Magnetization steps of spins 1/2 on a 10-site fragment of the body-centred cubic lattice

All 10 sites have spin s = 1/2. H = Σ J Sᵢ·Sⱼ over 14 bonds:
J = 1 on 1–3, 1–4, 2–3, 2–4, 3–5, 3–6, 4–5, 4–6, 4–7, 5–8, 6–8, 7–8, 8–9, 8–10
Bound the lowest energy E(S) of each total spin. With M the total Sᶻ, which M are provably the ground state's in H − hM?

Bounds on E(S) are rounded outwards (lower ones down, upper ones up), and the largest ε is rounded up. Gaps, steps and percentages come from the printed numbers.

The polarized state has E(5) = 14×0.25 = 3.5. A magnon Σ uᵢS⁻ᵢ lowers this by ε if εuᵢ = Σⱼ J sⱼ(uᵢ − uⱼ). Here Σⱼ J sⱼ is 1 on {1,2,7}, 2 on {3}, 2.5 on {4,8}, 1.5 on {5,6} and 0.5 on {9,10}, which leads to ε(ε − 1/2)(ε − 1)(ε − 3/2)(ε⁶ − 11ε⁵ + (93/2)ε⁴ − 95ε³ + (1547/16)ε² − (181/4)ε + 115/16) = 0. The largest ε is just under 3.5673. Magnons are bosons whose hard cores and SᶻSᶻ repulsion (J > 0) only raise the energy, so E(5 − k) ≥ 3.5 − 3.5673k, and ε is the saturation field.

For S = 3, split H − 2.75M into solvable pieces, whose minima add up to a lower bound. S(A) sums the spins on the sites A, and a ⊗ b → c gives the sizes of two spins and of their sum. M′ is a piece's own M:
  0.5 S₃·S₅ − 0.5M′ is least at 1/2 ⊗ 1/2 → 0: 0.5×(−0.75) − 0.5×0 = −0.375; likewise S₃·S₆
  0.5 S₃·S(1,2) − 0.75M′ is least at 1/2 ⊗ 1 → 1/2: 0.5×(−1) − 0.75×(1/2) = −0.875
  0.5 S₄·S(1,2,7) − M′ is least at 1/2 ⊗ 3/2 → 1: 0.5×(−1.25) − 1×1 = −1.625
  0.25 S₈·S(5,6) is least at 1/2 ⊗ 1 → 1/2: 0.25×(−1) = −0.25
  0.25 S₈·S(5,9,10) − 0.5M′ is least at 1/2 ⊗ 3/2 → 1: 0.25×(−1.25) − 0.5×1 = −0.8125; likewise S₈·S(6,9,10)
  0.5 S₈·S(7,9,10) − M′ is least at 1/2 ⊗ 3/2 → 1: 0.5×(−1.25) − 1×1 = −1.625
  0.5 S(3,4)·S(1,2,5,6) − M′ is least at 1 ⊗ 2 → 1: 0.5×(−3) − 1×1 = −2.5
  0.5 S(4,8)·S(5,6,7) − 0.75M′ is least at 1 ⊗ 3/2 → 1/2: 0.5×(−2.5) − 0.75×(1/2) = −1.625
Bonds in several pieces get their full J: 2×0.5 = 1 on 1–3, 1–4, 3–5, 4–5, 4–7, 7–8; 0.5 + 2×0.25 = 1 on 5–8, 8–9 (and bonds equivalent by symmetry). The pieces' fields total 2×1 + 0.75 = 2.75 on 1, 2, 4, 7; 1 + 0.75 + 2×0.5 = 2.75 on 3, 5, 6, 8; 1 + 2×0.5 = 2 on 9, 10. The field missing on single spins costs at most 2×0.75×(1/2) = 0.75. The sum is −2×0.375 − 0.875 − 1.625 − 0.25 − 2×0.8125 − 1.625 − 2.5 − 1.625 − 0.75 = −11.625, so at M = S, E(S) ≥ −11.625 + 2.75S.

A moment bound minimizes ⟨H⟩ requiring only ⟨O†O⟩ ≥ 0 for spin polynomials O of a given degree (at degree 3, scalars and vectors on connected sites), and that S² acts as S(S+1) in the moments used. From degree 2 it also uses two facts about a sector's lowest state: ⟨[H, Sᵢ·Sⱼ×Sₖ]⟩ = 0, and ⟨[O, [H, O]]⟩ ≥ 0 for O = Σ c Sᵢ·Sⱼ. At S = 3 the sizes are 24 (<0.1 s), 225 (0.1 s) and 527 (0.5 s) moments. Certified bounds on E(S), with the pieces retuned for each S:
S | multiplets | magnons ≥ | pieces ≥ | degree 1 ≥ | degree 2 ≥ | degree 3 ≥ | trial ≤
4 | 9 | −0.068 | −0.200 | −8.074 | −0.068 | −0.068 | −0.067
3 | 35 | −3.635 | −3.375 | −10.501 | −2.889 | −2.882 | −2.881
2 | 75 | −7.202 | −5.000 | −9.738 | −4.913 | −4.910 | −4.909
1 | 90 | −10.770 | −5.000 | −8.916 | −4.527 | −4.508 | −4.505
0 | 42 | −14.337 | −5.000 | −7.613 | −4.066 | −4.056 | −4.055

Relative to the spectrum's width, about 3.5 + 4.909 = 8.409, the worst gaps to the trial energies are 122% for magnons (at S = 0), 11% for pieces (at S = 0), 95.2% for degree 1 (at S = 4), 0.26% for degree 2 (at S = 1) and 0.036% for degree 3.

M = S is lowest wherever its trial energy − hS is below the lower bound − hS′ of every other spin S′. That proves these steps below saturation:
  M = 2 between h = 0 and −2.882 + 4.909 = 2.027
  M = 3 between h = −2.881 + 4.91 = 2.029 and −0.068 + 2.881 = 2.813
  M = 4 between h = −0.067 + 2.882 = 2.815 and 3.5 + 0.067 = 3.567
The widest of these, at 2/5 of the full M, spans 57% of the saturation field. With the upper and lower bounds swapped, the same test shows that S = 0 and 1 are never lowest at any h ≥ 0. The graph is bipartite, so Lieb–Mattis gives S = 2 at h = 0 without any numerics.